Anderson's cluster bound for the Ising model in a tilted field on the infinite diamond lattice

Each site is bonded to its four nearest neighbours. With Pauli matrices, H = Σ J ZᵢZⱼ − Σ h Xᵢ − Σ b Zᵢ. Enclose the ground-state energy per site, e₀, for
  J = −1; h = 6; b = 2

Bounds are rounded outwards (lower ones down, upper ones up). Percentages come from the rounded numbers as printed.

The lattice contains a hexagon, with bonds 1–2, 1–6, 2–3, 3–4, 4–5, 5–6. Let K be the same model on this cluster, with J = −1; h = 3; b = 1. Its couplings total ΣJ = −6, Σh = 18, Σb = 6, which is what H has for 3 sites, counting half of each bond at a site. The lattice's symmetries reach every site and every bond, so all copies of K add up to a multiple of H. Hence e₀ is at least K's lowest level divided by that number of sites.

No off-diagonal element is positive, so by Perron–Frobenius some ground state is nonnegative and has every symmetry. Up to the site permutations (1 2 3 4 5 6) and (1 3)(4 6), the amplitudes (with their weights) are ψ₁ on ↑↑↑↑↑↑ (1), ψ₂ on ↓↑↑↑↑↑ (6), ψ₃ on ↓↓↑↑↑↑ (6), ψ₄ on ↓↑↓↑↑↑ (6), ψ₅ on ↓↑↑↓↑↑ (3), ψ₆ on ↓↓↓↑↑↑ (6), ψ₇ on ↓↓↑↓↑↑ (12), ψ₈ on ↓↑↓↑↓↑ (2), ψ₉ on ↓↓↓↓↑↑ (6), ψ₁₀ on ↓↓↓↑↓↑ (6), ψ₁₁ on ↓↓↑↓↓↑ (3), ψ₁₂ on ↓↓↓↓↓↑ (6), ψ₁₃ on ↓↓↓↓↓↓ (1). The weight w counts the configurations that share an amplitude. K is symmetric for the squared norm Σ wψ², and ⟨K⟩ = Σ wψ(Kψ)/Σ wψ². On the amplitudes, K acts as
  (Kψ)₁ = −12ψ₁ − 18ψ₂
  (Kψ)₂ = −3ψ₁ − 6ψ₂ − 6ψ₃ − 6ψ₄ − 3ψ₅
  (Kψ)₃ = −6ψ₂ − 4ψ₃ − 6ψ₆ − 6ψ₇
  (Kψ)₄ = −6ψ₂ − 3ψ₆ − 6ψ₇ − 3ψ₈
  (Kψ)₅ = −6ψ₂ − 12ψ₇
  (Kψ)₆ = −6ψ₃ − 3ψ₄ − 2ψ₆ − 6ψ₉ − 3ψ₁₀
  (Kψ)₇ = −3ψ₃ − 3ψ₄ − 3ψ₅ + 2ψ₇ − 3ψ₉ − 3ψ₁₀ − 3ψ₁₁
  (Kψ)₈ = −9ψ₄ + 6ψ₈ − 9ψ₁₀
  (Kψ)₉ = −6ψ₆ − 6ψ₇ − 6ψ₁₂
  (Kψ)₁₀ = −3ψ₆ − 6ψ₇ − 3ψ₈ + 4ψ₁₀ − 6ψ₁₂
  (Kψ)₁₁ = −12ψ₇ + 4ψ₁₁ − 6ψ₁₂
  (Kψ)₁₂ = −6ψ₉ − 6ψ₁₀ − 3ψ₁₁ + 2ψ₁₂ − 3ψ₁₃
  (Kψ)₁₃ = −18ψ₁₂
For any positive ψ, the lowest level is a weighted average of the entry-by-entry ratios Kψ/ψ, as the overlap of ψ with that nonnegative ground state shows. So the least ratio is a lower bound (Barta). ψ = (95, 45, 28, 22, 22, 18, 14, 11, 12, 9, 9, 8, 8) gives Kψ = (−1950, −921, −574, −441, −438, −369, −278, −213, −240, −183, −180, −161, −144), so e₀ ≥ (−390/19)/3 = −130/19 ≥ −6.8422.

For an upper bound, give every site the unnormalized amplitudes (2, 1) on ↑, ↓, with ⟨Z⟩ = 3/5 and ⟨X⟩ = 4/5. With 2 bonds per site, e₀ ≤ −2·(3/5)·(3/5) − 6·(4/5) − 2·(3/5) = −6.72.

Hence −6.8422 ≤ e₀ ≤ −6.72, a gap of 1.8% of the trial energy's depth below the spectrum's mean (at 0).